The spectral gap from a supersymmetric partner

(a) On the line let W = tanh³x + (3/4) tanh²x + 3 tanh x and H₋ = −d²/dx² + W² − W′. Its gap Δ is the slowest relaxation rate of the diffusion dX = −2W(X)dt + √2·dB. Bound Δ.
(b) As in (a), with W = tanh³x + (3/4) tanh²x + 6 tanh x.

Bounds are rounded outwards (lower ones down, upper ones up). Percentages come from the rounded numbers as printed.

(a) With Q = d/dx + W, H₋ = Q†Q annihilates the normalizable exp(−∫W). QQ† has the same spectrum without that zero, so Δ is the lowest level of H = QQ† = −d²/dx² + V, with V = W² + W′. Put t = tanh x ∈ (−1, 1), so that t′ = 1 − t² and V = t⁶ + 3t⁵/2 + 57t⁴/16 + 3t³ + 9t² + 3t/2 + 3, which tends to 169/16 on the left and 361/16 on the right.

The Bakry–Émery bound Δ ≥ inf 2W′ says nothing, as 2W′ = −6t⁴ − 3t³ + 3t + 6 gets down to 0.

For real w(x), integrating ‖ψ′ + wψ‖² by parts gives H = A†A + U, with A = d/dx + w and U = V + w′ − w². As A†A ≥ 0, Δ ≥ inf U, and a number lies under U if the difference can be written with no negative term.

With w = at, U = t⁶ + 3t⁵/2 + 57t⁴/16 + 3t³ + (−a² − a + 9)t² + 3t/2 + a + 3, and inf U is largest near a = 2.09. For w = 2t,
  w′ = 2 − 2t² and w² = 4t²
  U = t⁶ + 3t⁵/2 + 57t⁴/16 + 3t³ + 3t² + 3t/2 + 5
  U − 19/4 = t⁴(t + 3/4)² + 3t²(t + 1/2)² + (9/4)(t + 1/3)² ≥ 0
so Δ ≥ 19/4 = 4.75.

With w = bt + a, U = t⁶ + 3t⁵/2 + 57t⁴/16 + 3t³ + (−b² − b + 9)t² + (3/2 − 2ab)t − a² + b + 3, and inf U is largest near a = 0.362 and b = 2.53. For w = 41t/16 + 3/8,
  w′ = 41/16 − 41t²/16 and w² = 1681t²/256 + 123t/64 + 9/64
  U = t⁶ + 3t⁵/2 + 57t⁴/16 + 3t³ − 33t²/256 − 27t/64 + 347/64
  U − 16/3 = t⁴(t + 3/4)² + 3(t² + t/2 − 3/20)² + (27/1280)(t + 2/3)² + 7/600 ≥ 0
so Δ ≥ 16/3 > 5.3333.

No orthogonality is needed for an upper bound on the partner. Take ψ = φ = e^(−x/2) (sech x)^(11/4), so that ψ′/φ = −11t/4 − 1/2. Averaging over the normalized φ², (n + 11/2)⟨tⁿ⁺¹⟩ = n⟨tⁿ⁻¹⟩ − ⟨tⁿ⟩, so ⟨t⟩ = −2/11, ⟨t²⟩ = 2/11, ⟨t³⟩ = −4/55, ⟨t⁴⟩ = 4/55, ⟨t⁵⟩ = −8/209 and ⟨t⁶⟩ = 8/209. Then
  kinetic = ⟨121t²/16 + 11t/4 + 1/4⟩ = 11/8 − 1/2 + 1/4 = 9/8
  potential = ⟨t⁶ + 3t⁵/2 + 57t⁴/16 + 3t³ + 9t² + 3t/2 + 3⟩ = 8/209 − 12/209 + 57/220 − 12/55 + 18/11 − 3/11 + 3 = 18331/4180
and Δ ≤ 9/8 + 18331/4180 = 46067/8360 < 5.5105.

So 5.3333 ≤ Δ ≤ 5.5105, a gap of 3.2% of Δ itself. Numerically (uncertified) Δ ≈ 5.50599. On the same scale the lower bounds 4.7500 and 5.3333 miss it by 14% and 3.1%, and the upper by 0.082%.

(b) Put t = tanh x ∈ (−1, 1), so that t′ = 1 − t² and V = t⁶ + 3t⁵/2 + 153t⁴/16 + 15t³/2 + 33t² + 3t/2 + 6, which tends to 625/16 on the left and 961/16 on the right.

The Bakry–Émery bound Δ ≥ inf 2W′ says nothing, as 2W′ = −6t⁴ − 3t³ − 6t² + 3t + 12 gets down to 0.

With w = at, U = t⁶ + 3t⁵/2 + 153t⁴/16 + 15t³/2 + (−a² − a + 33)t² + 3t/2 + a + 6, and inf U is largest near a = 4.89. For w = 5t,
  w′ = 5 − 5t² and w² = 25t²
  U = t⁶ + 3t⁵/2 + 153t⁴/16 + 15t³/2 + 3t² + 3t/2 + 11
  U − 53/5 = t⁴(t + 3/4)² + (45/32)(t + 8/15)² + 9t²(t + 5/12)² + t²/32 ≥ 0
so Δ ≥ 53/5 = 10.6.

With w = bt + a, U = t⁶ + 3t⁵/2 + 153t⁴/16 + 15t³/2 + (−b² − b + 33)t² + (3/2 − 2ab)t − a² + b + 6, and inf U is largest near a = 0.195 and b = 5.24. For w = 31t/6 + 1/6,
  w′ = 31/6 − 31t²/6 and w² = 961t²/36 + 31t/18 + 1/36
  U = t⁶ + 3t⁵/2 + 153t⁴/16 + 15t³/2 + 41t²/36 − 2t/9 + 401/36
  U − 278/25 = t⁴(t + 3/4)² + 9(t² + 5t/12 − 1/40)² + (19/720)(t − 25/38)² + 7/3800 ≥ 0
so Δ ≥ 278/25 = 11.12.

With w = kt² + bt + a, U = t⁶ + 3t⁵/2 + (153/16 − k²)t⁴ + (−2bk − 2k + 15/2)t³ + (−2ak − b² − b + 33)t² + (−2ab + 2k + 3/2)t − a² + b + 6, and inf U is largest near a = 0.240, b = 5.37 and k = 0.477. For w = 7t²/12 + 16t/3 + 1/4,
  w′ = −7t³/6 − 16t²/3 + 7t/6 + 16/3 and w² = 49t⁴/144 + 56t³/9 + 2069t²/72 + 8t/3 + 1/16
  U = t⁶ + 3t⁵/2 + 83t⁴/9 + t³/9 − 77t²/72 + 541/48
  U − 337/30 = (t + 1/4)²[(t − 1/4)²[(t + 3/4)² + 17353/2256] + (1849/1692)(t − 39/344)²] + (t/384 + 269/61440) ≥ 0
so Δ ≥ 337/30 > 11.2333.

Take ψ = (1 + t/4)φ with φ = e^(−x/2) (sech x)^(11/2), so that ψ′/φ = −13t²/8 − 45t/8 − 1/4. Averaging over the normalized φ², (n + 11)⟨tⁿ⁺¹⟩ = n⟨tⁿ⁻¹⟩ − ⟨tⁿ⟩, so ⟨t⟩ = −1/11, ⟨t²⟩ = 1/11, ⟨t³⟩ = −3/143, ⟨t⁴⟩ = 3/143, ⟨t⁵⟩ = −1/143, ⟨t⁶⟩ = 1/143, ⟨t⁷⟩ = −7/2431 and ⟨t⁸⟩ = 7/2431. Then
  norm = ⟨t²/16 + t/2 + 1⟩ = 1/176 − 1/22 + 1 = 169/176
  kinetic = ⟨169t⁴/64 + 585t³/32 + 2077t²/64 + 45t/16 + 1/16⟩ = 39/704 − 135/352 + 2077/704 − 45/176 + 1/16 = 855/352
  potential = ⟨t⁸/16 + 19t⁷/32 + 601t⁶/256 + 27t⁵/4 + 123t⁴/8 + 771t³/32 + 273t²/8 + 9t/2 + 6⟩ = 7/38896 − 133/77792 + 601/36608 − 27/572 + 369/1144 − 2313/4576 + 273/88 − 9/22 + 6 = 310361/36608
and Δ ≤ (855/352 + 310361/36608)/(169/176) < 11.3587.

So 11.2333 ≤ Δ ≤ 11.3587, a gap of 1.1% of Δ itself. Numerically (uncertified) Δ ≈ 11.35649. On the same scale the lower bounds 10.6000, 11.1200 and 11.2333 miss it by 6.7%, 2.1% and 1.1%, and the upper by 0.019%.